Electrons at fillings 1/6, 1/3 and 4/9 of the lowest Landau level, near a stronger dielectric

Spin-polarized electrons on the infinite plane are confined to the lowest Landau level, with ν particles per flux quantum. Lengths are in magnetic lengths ℓ, and energies in e²/ℓ. A half-space with 3 times the host's permittivity begins at distance 2, which gives each unit charge an image −0.5. The pair potential is v(r) = 1/r − 0.5/√(r² + 16), with transform v̂(k) = 2π(1 − 0.5 exp(−4k))/k. We bound ε, the least interaction energy per particle less the uniform mean field, in this projected model.

Bounds are rounded outwards: lower ones and their terms down, and upper ones (the trial states' energies) up. Gaps and percentages come from the printed numbers.

The guiding centres Rⱼ have a structure factor s = ⟨|Σⱼ exp(ik·Rⱼ)|²⟩/N ≥ 0, averaged over angles and without the mean density's peak. Write x = k² and [f] = ∫s f exp(−x/2) dx. A particle has on average aₘ = 2ν − 2(−1)ᵐ + [Lₘ] ≥ 0 partners of relative angular momentum m, with Laguerre's Lₘ(x). The statistics make aₘ = 0 for even m. With U = v̂/(4π), ε = ε₀ + [U]/2, where ε₀ = −½∫U exp(−x/2) dx = −0.56750, rounded down. Since s ≥ 0, any W ≤ U has [W] ≤ [U]. A certificate is a W whose moment the constraints bound from below. Interval arithmetic proves each inequality for all x > 0.

Those are the pair constraints. For three-fermion operators O, ⟨O†O + OO†⟩ ≥ 0 gives matrix conditions on the same unknowns. T2 is for a pair with odd m and a hole with angular momentum j about it, up to some m + j. Its diagonal is aₘ/4 + [ψ] ≥ 1, where ψ = 2(i!/(i + l)!) xˡ Lᵢ⁽ˡ⁾(x)² exp(−x/2), i = min(m, j) and l = |m − j|. T1 is for three particles, up to some total angular momentum, and starts with 3a₁ + a₃ ≥ 16 − 16/(3ν).

ν = 1/6. Use T2 for m = 3 and j = 5, with ψ = (1/10)x²(10 − 10x + (5/2)x² − (1/6)x³)² exp(−x/2).
W = 0.498L₀ + 0.113L₁ + 0.033L₂ + 0.01L₃ + 0.004ψ = 0.654 − 0.209x + 0.063x²/2 − 0.01x³/6 + 0.004ψ ≤ U

x | 0.5 | 1 | 1.6 | 4 | 7.3 | 10 | 14.2
U | 0.6862 | 0.4954 | 0.3940 | 0.2500 | 0.1851 | 0.1581 | 0.1327
W | 0.5596 | 0.4762 | 0.3935 | 0.2157 | 0.1747 | 0.0593 | 0.0010

So [W] = 0.82 − 1.308ν + 0.113a₁ + 0.009a₃ + 0.004(a₃/4 + [ψ] − 1), and ε ≥ −0.56750 + 0.30100 = −0.26650.

ν = 1/3. Use T2 for m = 1 and j = 2, with ψ = x(2 − x)² exp(−x/2). The optimum with pair constraints alone violates it, with a₁/4 + [ψ] = 0.851.
W = 0.45L₀ + 0.083L₁ + 0.015L₂ + 0.002L₃ + 0.012ψ = 0.55 − 0.119x + 0.021x²/2 − 0.002x³/6 + 0.012ψ ≤ U

x | 0.5 | 1 | 2.4 | 4 | 6 | 13.1
U | 0.6862 | 0.4954 | 0.3224 | 0.2500 | 0.2041 | 0.1381
W | 0.5036 | 0.4484 | 0.3217 | 0.2467 | 0.1994 | 0.0713

So [W] = 0.772 − 1.1ν + 0.08a₁ + 0.002a₃ + 0.012(a₁/4 + [ψ] − 1), and ε ≥ −0.56750 + 0.20266 = −0.36484.

ν = 4/9.
W = 0.443L₀ + 0.076L₁ + 0.019L₂ + 0.006L₃ = 0.544 − 0.132x + 0.037x²/2 − 0.006x³/6 ≤ U

x | 0.5 | 1 | 2 | 3 | 4 | 6 | 10 | 15
U | 0.6862 | 0.4954 | 0.3529 | 0.2885 | 0.2500 | 0.2041 | 0.1581 | 0.1291
W | 0.4825 | 0.4295 | 0.3460 | 0.2875 | 0.2480 | 0.2020 | 0.0740 | −0.6485

So [W] ≥ 0.30044 + 0.058a₁ + 0.006(3a₁ + a₃ − 4), and ε ≥ −0.56750 + 0.15022 = −0.41728.

Upper bounds come from Hartree–Fock states. Uniform occupation gives νε₀, and each density wave adds its direct energy less its exchange.

State | ν = 1/6 | ν = 1/3 | ν = 4/9
uniform occupation | −0.0945 | −0.1891 | −0.2522
stripes | −0.2118 (period 5.3) | −0.3077 (period 4.3) | −0.3564 (period 4.1)
triangular Wigner crystal | −0.2428 | −0.3319 | −0.3699
triangular crystal of 2-particle bubbles | −0.1574 | −0.2963 | −0.3555

Optimized lower bounds follow, first from the pair constraints up to a given m, and last with one group of them left out.

Constraints | ν = 1/6 | ν = 1/3 | ν = 4/9 | Time
s ≥ 0 alone | −0.5675 | −0.5675 | −0.5675 | –
m ≤ 1 | −0.2989 | −0.3752 | −0.4212 | 0.05 s
m ≤ 3 | −0.2651 | −0.3652 | −0.4199 | 0.04 s
m ≤ 5 | −0.2555 | −0.3652 | −0.4181 | 0.05 s
m ≤ 7 | −0.2527 | −0.3652 | −0.4181 | 0.06 s
m ≤ 11 | −0.2522 | −0.3643 | −0.4177 | 0.08 s
m ≤ 15 | −0.2521 | −0.3639 | −0.4177 | 0.1 s
m ≤ 19 | −0.2521 | −0.3638 | −0.4177 | 0.1 s
pairs and T1 to 15 | −0.2521 | −0.3638 | −0.4122 | 0.2 s
pairs and T2 to 4 | −0.2521 | −0.3627 | −0.4173 | 0.1 s
pairs and T2 to 10 | −0.2520 | −0.3580 | −0.4020 | 0.3 s
pairs and T1 to 15 and T2 to 16 | −0.2517 | −0.3564 | −0.4007 | 1.1 s
m ≤ 19 without the statistics' zeros | −0.2521 | −0.3648 | −0.4189 | –
m ≤ 19 without aₘ ≥ 0 | −0.3524 | −0.3954 | −0.4241 | –

With gaps relative to the best trial state's gain over uniform occupation:
At ν = 1/6, −0.2517 ≤ ε ≤ −0.2428 (6.0%); T1 and T2 close 4.3% of the gap that pairs leave.
At ν = 1/3, −0.3564 ≤ ε ≤ −0.3319 (17%); T1 and T2 close 23% of the gap that pairs leave.
At ν = 4/9, −0.4007 ≤ ε ≤ −0.3699 (26%); T1 and T2 close 36% of the gap that pairs leave.

The first amplitudes at the relaxations' optima are uncertified, and 0 means under 0.0005.

m | 1 | 3 | 5 | 7
pseudopotential Vₘ | 0.339 | 0.187 | 0.137 | 0.112
ν = 1/6: aₘ with pair constraints | 0 | 0 | 0 | 0
with T1 and T2 | 0 | 0 | 0 | 0
in the best trial state | 0.002 | 0.05 | 0.29 | 0.81
ν = 1/3: aₘ with pair constraints | 0 | 0.38 | 4.95 | 0.90
with T1 and T2 | 0 | 1.49 | 2.31 | 1.25
in the best trial state | 0.28 | 1.40 | 2.08 | 1.52
ν = 4/9: aₘ with pair constraints | 0 | 3.39 | 3.17 | 0
with T1 and T2 | 0.35 | 3.08 | 1.88 | 0.98
in the best trial state | 0.83 | 2.31 | 2.05 | 1.29